Beyond T2 with three-electron density matrices: ClNS with N–Cl at 3.6 Å, (6e, 6o)

The model geometry is Cs, with these bond lengths in Å: N–S 1.55; N–Cl 1.79. Angle: Cl–N–S 117°. From there N–Cl is set to 3.6 Å, the pieces moving rigidly. H is the Coulomb Hamiltonian of 6 electrons in the 6 natural orbitals of a ¹A′ CASSCF/cc-pVDZ solution, with 17 inner orbitals (14 a′, 3 a″) kept full. This finite model is defined by its integrals in double precision, and its lower bounds say nothing about the continuum.

Orbitals (Cs labels; main atomic weights):
1 (a′): σ(N–S); N 2p 54%, S 3p 41%
2 (a″): π(N–S); S 3p 53%, N 2p 46%
3 (a′): σ(N–Cl); Cl 3p 51%, N 2p 40%
4 (a′): σ*(N–Cl); Cl 3p 48%, N 2p 42%
5 (a″): π*(N–S); N 2p 53%, S 3p 46%
6 (a′): σ*(N–S); S 3p 45%, N 2p 30%

The determinant Φ with occupations |222000⟩ lies at −911.1819 hartree. E is H's lowest singlet eigenvalue, in millihartree (mEh) from there, and −E will be called the correlation energy. How much of the gap that the two-electron conditions leave do the four three-electron conditions close, and which of them matter?

Energy bounds are rounded outwards (lower ones down, upper ones up). The gaps and percentages that follow come from the printed numbers.

⟨H⟩ is linear in the one- and two-electron density matrices (the moments), so its minimum under conditions that every state obeys is a lower bound, here certified in interval arithmetic. The minimizing moments are called the optimum. With annihilators a, occupations n = a†a and their total N, ⟨B†B⟩ ≥ 0 for any linear combination B of monomials aa (D), a†a† (Q) or a†a (G). For aaa (T1) or a†aa (T2), the three-electron terms cancel in ⟨B†B + BB†⟩ ≥ 0. The moments are spin-invariant, and obey the sum rules ⟨X(N − 6)⟩ = ⟨XS_z⟩ = 0 for X = 1 or a†a.

Full CI (95 ¹A′ functions) gives a state Ψ with the leading weights |222000⟩ 0.518, |220200⟩ 0.403, |202020⟩ 0.025, |200220⟩ 0.020, |211110⟩ 0.0092, |112011⟩ 0.0085. With such a weight, Φ may lie well above the Hartree–Fock determinant, which would make relative gaps look smaller. Ψ proves E ≤ −260.3272 and is numerically exact, so a lower bound's gap to that is its own slack. With two-electron moments alone:
conditions | E ≥ | gap | gap over −E | seconds
DQG | −268.38 | 8.0528 | 3.1% | 0.2
DQG+T1 | −262.204 | 1.8768 | 0.72% | 0.4
DQG+T1+T2 | −260.736 | 0.4088 | 0.16% | 1.0

T1 and T2 each ask only that a sum of two squares be positive. With three-electron moments as further unknowns, each square can be held positive alone: ⟨B†B⟩ ≥ 0 for B of type aaa (D3) and a†a†a† (Q3), which add up to T1, and a†aa (E3) and a†a†a (F3), which add up to T2. The sum rules, now also with X = a†a†aa, tie the 20 electron triples to the 15 pairs. The unknowns grow from 204 to 1,579, and the new conditions are matrices of these sizes, by spatial symmetry.
operators | a′ | a″
D3, Q3, spin 1/2 | 36 | 34
D3, Q3, spin 3/2 | 8 | 12
E3, F3, spin 1/2 | 112 | 104
E3, F3, spin 3/2 | 44 | 46

Each line below adds some of them to DQG+T1+T2. An eigenvalue is the least value of a condition's mean square over B with coefficients of norm 1, and the last column has those below −10⁻⁵ of the conditions left out, at the optimum found. That optimum is uncertified. Its three-electron moments do not enter ⟨H⟩ and need not be unique, so one violated inequality can sometimes be mended at no cost, even where the whole condition cannot.
added | E ≥ | gap over −E | share of the DQG+T1+T2 gap closed | seconds | eigenvalues
D3 and Q3 | −260.735 | 0.16% | 0.2% | 6.4 | E3 −0.0055, F3 −0.0057
E3 | −260.3409 | 0.0053% | 97% | 5.7 | D3 −0.00001, Q3 −0.00022, F3 −0.00024
F3 | −260.3407 | 0.0052% | 97% | 6.6 | D3 −0.00028, Q3 −0.00002, E3 −0.00031
E3 and F3 | −260.3315 | 0.0017% | 99% | 9.4 | –
all four | −260.3314 | 0.0016% | 99% | 8.3 | –

With D3 and Q3, the optimum violates F3, for example on orbitals 1 [σ(N–S)], 2 [π(N–S)] and 6 [σ*(N–S)]. Take B₁ = a†₂↑a†₆↑a₁↓ and B₂ = a†₁↑a†₂↑a₆↓.
rounded mean of | Ψ | optimum
B₁†B₁ = n₁↓(1−n₂↑)(1−n₆↑) = n₁↓ − n₁↓n₂↑ − n₁↓n₆↑ + n₁↓n₂↑n₆↑ | 0.0497 | 0.0497
B₂†B₂ = (1−n₁↑)(1−n₂↑)n₆↓ | 0.0012 | 0.0008
B₁†B₂ = (1−n₂↑)a†₁↑a†₁↓a₆↓a₆↑ | −0.0075 | −0.0078
In the last column the cross term's size exceeds the Cauchy–Schwarz limit √(0.0497×0.0008) = 0.0063. For B = B₁ + 5B₂, ⟨B†B⟩ = 0.0497 + 25×0.0008 − 10×0.0078 = −0.0083, against 0.0047 in Ψ. T2 lets this pass, because the optimum's ⟨BB†⟩ is about 22, which makes up for it. Imposing this 2×2 block alone gains next to nothing.

With E3, the optimum violates F3, for example on orbitals 1 [σ(N–S)], 2 [π(N–S)], 4 [σ*(N–Cl)], 5 [π*(N–S)] and 6 [σ*(N–S)]. Take B₁ = a†₆↑a†₆↓a₄↓, B₂ = a†₅↑a†₅↓a₄↓, B₃ = a†₂↑a†₂↓a₄↓ and B₄ = a†₁↑a†₁↓a₄↓.
rounded mean of | Ψ | optimum
B₁†B₁ = n₄↓(1−n₆↑)(1−n₆↓) = n₄↓ − n₄↓n₆↑ − n₄↓n₆↓ + n₄↓n₆↑n₆↓ | 0.42704 | 0.42680
B₂†B₂ = n₄↓(1−n₅↑)(1−n₅↓) | 0.40602 | 0.40578
B₃†B₃ = (1−n₂↑)(1−n₂↓)n₄↓ | 0.02048 | 0.02033
B₄†B₄ = (1−n₁↑)(1−n₁↓)n₄↓ | 0.00333 | 0.00325
B₁†B₂ = n₄↓a†₅↑a†₅↓a₆↓a₆↑ | 0.00210 | 0.00211
B₁†B₃ = n₄↓a†₂↑a†₂↓a₆↓a₆↑ | −0.00729 | −0.00735
B₁†B₄ = n₄↓a†₁↑a†₁↓a₆↓a₆↑ | −0.03647 | −0.03654
B₂†B₃ = n₄↓a†₂↑a†₂↓a₅↓a₅↑ | −0.09048 | −0.09043
B₂†B₄ = n₄↓a†₁↑a†₁↓a₅↓a₅↑ | −0.00680 | −0.00676
B₃†B₄ = n₄↓a†₁↑a†₁↓a₂↓a₂↑ | 0.00203 | 0.00188
For B = B₁ + 2B₂ + 8B₃ + 9B₄, the last column gives ⟨B†B⟩ = 0.42680 + 4×0.40578 + 64×0.02033 + 81×0.00325 + 4×0.00211 − 16×0.00735 − 18×0.03654 − 32×0.09043 − 36×0.00676 + 144×0.00188 = −0.01899, against 0.01903 in Ψ. T2 lets this pass, because the optimum's ⟨BB†⟩ is about 73, which makes up for it. Imposing this 4×4 block alone gains next to nothing.

With F3, the optimum violates E3, for example on orbitals 1 [σ(N–S)], 2 [π(N–S)], 3 [σ(N–Cl)] and 6 [σ*(N–S)]. Take B₁ = a†₃↓a₁↓a₁↑, B₂ = a†₃↓a₂↓a₂↑ and B₃ = a†₃↓a₆↓a₆↑.
rounded mean of | Ψ | optimum
B₁†B₁ = n₁↑n₁↓(1−n₃↓) = n₁↑n₁↓ − n₁↑n₁↓n₃↓ | 0.42705 | 0.42680
B₂†B₂ = n₂↑n₂↓(1−n₃↓) | 0.40600 | 0.40581
B₃†B₃ = (1−n₃↓)n₆↑n₆↓ | 0.00335 | 0.00318
B₁†B₂ = (1−n₃↓)a†₁↑a†₁↓a₂↓a₂↑ | 0.00203 | 0.00198
B₁†B₃ = (1−n₃↓)a†₁↑a†₁↓a₆↓a₆↑ | −0.03647 | −0.03655
B₂†B₃ = (1−n₃↓)a†₂↑a†₂↓a₆↓a₆↑ | −0.00729 | −0.00723
For B = 4B₁ + B₂ + 44B₃, the last column gives ⟨B†B⟩ = 16×0.42680 + 0.40581 + 1936×0.00318 + 8×0.00198 − 352×0.03655 − 88×0.00723 = −0.09491, against 0.26168 in Ψ. T2 lets this pass, because the optimum's ⟨BB†⟩ is about 1046, which makes up for it. Imposing this 3×3 block alone gains next to nothing.

The optima can be compared with Ψ. In this selection, n with no arrow counts both spins, and S is an orbital's spin.
rounded mean of | Ψ | all four | DQG+T1+T2 | DQG
n₁ | 1.968 | 1.968 | 1.967 | 1.962
n₂ | 1.882 | 1.882 | 1.882 | 1.865
n₃ | 1.124 | 1.124 | 1.125 | 1.125
n₄ | 0.876 | 0.876 | 0.875 | 0.873
n₅ | 0.118 | 0.118 | 0.118 | 0.137
n₆ | 0.032 | 0.032 | 0.033 | 0.037
a†₄↑a†₄↓a₃↓a₃↑ | −0.491 | −0.491 | −0.490 | −0.494
a†₅↑a†₅↓a₂↓a₂↑ | −0.207 | −0.207 | −0.206 | −0.224
a†₆↑a†₆↓a₁↓a₁↑ | −0.083 | −0.083 | −0.084 | −0.093
S₁·S₆ | −0.010 | −0.010 | −0.010 | −0.010
S₂·S₅ | −0.008 | −0.008 | −0.007 | −0.003

So −260.3314 ≤ E ≤ −260.3272. The three-electron conditions divide the gap by about 0.4088/0.0042 = 97, for 8.3 times the run time.